Concavity between exact solutions for a cosh-type well on the line

(a) A particle on the line has H = −d²/dx² + V with V = (9/4) cosh⁴x − (37/4) cosh²x (ħ²/2m = 1). E₀ is its lowest energy. Enclose E₀ using nearby potentials whose lowest states are known in closed form.
(b) As in (a), with V = 4 cosh⁴x − (40/3) cosh²x.
(c) As in (a), with V = 9 cosh⁴x − 23 cosh²x.

Bounds, including those on roots, are rounded outwards (lower ones down, upper ones up). Gaps and percentages come from the rounded numbers as printed.

(a) The ground state has no node, so work among even states. Put y = sech²x ∈ (0, 1], so that y′ = −2y tanh x, tanh²x = 1 − y and V = 9/(4y²) − 37/(4y).

Let λ be the coefficient of 1/y in V, here −37/4. The lowest level E(λ) is a minimum of linear functions, so it is concave. With φ = e^(−(3/4)cosh²x),
  Hφ = [(λ + 21/4)/y − 3/2]φ
  H((1/y)φ) = [(λ + 45/4)/y² − 23/(2y) + 2]φ
  H((1/y²)φ) = [(λ + 69/4)/y³ − 59/(2y²) + 12/y]φ
At λ = −6N − 21/4, H keeps polynomials of degree N in 1/y, times φ. The N + 1 eigenfunctions so found have at most N nodes in x > 0, so they are the lowest.

N = 0, λ = −21/4: E = −3/2.

N = 1, λ = −45/4: the matrix [[−3/2, 2], [−6, −23/2]] has the characteristic polynomial E² + 13E + 117/4, with lowest root −13/2 − √13, between −10.1056 and −10.1055.

N = 2, λ = −69/4: the matrix [[−3/2, 2, 0], [−12, −23/2, 12], [0, −6, −59/2]] has the characteristic polynomial E³ + 85E²/2 + 1987E/4 + 10599/8, with lowest root between −24.3038 and −24.3037.

The chord from N = 0 to 1 lies under the curve, so E₀ ≥ (1/3)(−1.5) + (2/3)(−10.1056) ≥ −7.2371. The chord from N = 2 to 1, continued, lies over it: E₀ ≤ (4/3)(−10.1055) − (1/3)(−24.3038) ≤ −5.3727.

A trial state does better. Take ψ = (1 − 3y/4)φ with φ = sech⁴x, so that ψ′/φ = (9y/2 − 4) tanh x. Averaging over the normalized φ², ⟨yⁿ⁺¹⟩/⟨yⁿ⟩ = 2(n + 4)/(2n + 9), so ⟨1/y²⟩ = 35/24, ⟨1/y⟩ = 7/6, ⟨y⟩ = 8/9, ⟨y²⟩ = 80/99 and ⟨y³⟩ = 320/429. Then
  norm = ⟨1 − 3y/2 + 9y²/16⟩ = 1 − 4/3 + 5/11 = 4/33
  kinetic = ⟨16 − 52y + 225y²/4 − 81y³/4⟩ = 16 − 416/9 + 500/11 − 2160/143 = 164/1287
  potential = ⟨9/(4y²) − 101/(8y) + 969/64 − 333y/64⟩ = 105/32 − 707/48 + 969/64 − 37/8 = −179/192
and E₀ ≤ (164/1287 − 179/192)/(4/33) = −66295/9984 < −6.6401.

So −7.2371 ≤ E₀ ≤ −6.6401, a gap of 23% of the zero-point energy (2.57). Numerically (uncertified) E₀ ≈ −6.94035. On the same scale the lower bound misses it by 12%, and the upper bounds −5.3727 and −6.6401 by 61% and 12%.

(b) Put y = sech²x ∈ (0, 1], so that y′ = −2y tanh x, tanh²x = 1 − y and V = 4/y² − 40/(3y).

Let λ be the coefficient of 1/y in V, here −40/3. With φ = e^(−cosh²x),
  Hφ = [(λ + 8)/y − 2]φ
  H((1/y)φ) = [(λ + 16)/y² − 14/y + 2]φ
  H((1/y²)φ) = [(λ + 24)/y³ − 34/y² + 12/y]φ
At λ = −8N − 8, H keeps polynomials of degree N in 1/y, times φ.

N = 0, λ = −8: E = −2.

N = 1, λ = −16: the matrix [[−2, 2], [−8, −14]] has the characteristic polynomial E² + 16E + 44, with lowest root −8 − 2√5, between −12.4722 and −12.4721.

N = 2, λ = −24: the matrix [[−2, 2, 0], [−16, −14, 12], [0, −8, −34]] has the characteristic polynomial (E + 18)(E² + 32E + 124), with lowest root −16 − 2√33, between −27.4892 and −27.4891.

The chord from N = 0 to 1 lies under the curve, so E₀ ≥ (1/3)(−2) + (2/3)(−12.4722) ≥ −8.9815. The chord from N = 2 to 1, continued, lies over it: E₀ ≤ (4/3)(−12.4721) − (1/3)(−27.4892) ≤ −7.4664.

A trial state does better. Take ψ = (1 − 3y/4)φ with φ = sech⁵x, so that ψ′/φ = (21y/4 − 5) tanh x. Averaging over the normalized φ², ⟨yⁿ⁺¹⟩/⟨yⁿ⟩ = 2(n + 5)/(2n + 11), so ⟨1/y²⟩ = 21/16, ⟨1/y⟩ = 9/8, ⟨y⟩ = 10/11, ⟨y²⟩ = 120/143 and ⟨y³⟩ = 112/143. Then
  norm = ⟨1 − 3y/2 + 9y²/16⟩ = 1 − 15/11 + 135/286 = 31/286
  kinetic = ⟨25 − 155y/2 + 1281y²/16 − 441y³/16⟩ = 25 − 775/11 + 19215/286 − 3087/143 = 41/286
  potential = ⟨4/y² − 58/(3y) + 89/4 − 15y/2⟩ = 21/4 − 87/4 + 89/4 − 75/11 = −47/44
and E₀ ≤ (41/286 − 47/44)/(31/286) = −529/62 < −8.5322.

So −8.9815 ≤ E₀ ≤ −8.5322, a gap of 19% of the zero-point energy (2.36). Numerically (uncertified) E₀ ≈ −8.75256. On the same scale the lower bound misses it by 9.7%, and the upper bounds −7.4664 and −8.5322 by 54% and 9.3%.

(c) Put y = sech²x ∈ (0, 1], so that y′ = −2y tanh x, tanh²x = 1 − y and V = 9/y² − 23/y.

Let λ be the coefficient of 1/y in V, here −23. With φ = e^(−(3/2)cosh²x),
  Hφ = [(λ + 15)/y − 3]φ
  H((1/y)φ) = [(λ + 27)/y² − 19/y + 2]φ
  H((1/y²)φ) = [(λ + 39)/y³ − 43/y² + 12/y]φ
At λ = −12N − 15, H keeps polynomials of degree N in 1/y, times φ.

N = 0, λ = −15: E = −3.

N = 1, λ = −27: the matrix [[−3, 2], [−12, −19]] has the characteristic polynomial E² + 22E + 81, with lowest root −11 − 2√10, between −17.3246 and −17.3245.

N = 2, λ = −39: the matrix [[−3, 2, 0], [−24, −19, 12], [0, −12, −43]] has the characteristic polynomial E³ + 65E² + 1195E + 4947, with lowest root between −34.578 and −34.5779.

The chord from N = 0 to 1 lies under the curve, so E₀ ≥ (1/3)(−3) + (2/3)(−17.3246) ≥ −12.5498. The chord from N = 2 to 1, continued, lies over it: E₀ ≤ (4/3)(−17.3245) − (1/3)(−34.578) ≤ −11.5733.

A trial state does better. Take ψ = (1 − 3y/4)φ with φ = sech⁶x, so that ψ′/φ = (6y − 6) tanh x. Averaging over the normalized φ², ⟨yⁿ⁺¹⟩/⟨yⁿ⟩ = 2(n + 6)/(2n + 13), so ⟨1/y²⟩ = 99/80, ⟨1/y⟩ = 11/10, ⟨y⟩ = 12/13, ⟨y²⟩ = 56/65 and ⟨y³⟩ = 896/1105. Then
  norm = ⟨1 − 3y/2 + 9y²/16⟩ = 1 − 18/13 + 63/130 = 1/10
  kinetic = ⟨36 − 108y + 108y² − 36y³⟩ = 36 − 1296/13 + 6048/65 − 32256/1105 = 36/221
  potential = ⟨9/y² − 73/(2y) + 633/16 − 207y/16⟩ = 891/80 − 803/20 + 633/16 − 621/52 = −181/130
and E₀ ≤ (36/221 − 181/130)/(1/10) = −209/17 < −12.2941.

So −12.5498 ≤ E₀ ≤ −12.2941, a gap of 11% of the zero-point energy (2.30). Numerically (uncertified) E₀ ≈ −12.39502. On the same scale the lower bound misses it by 6.7%, and the upper bounds −11.5733 and −12.2941 by 36% and 4.4%.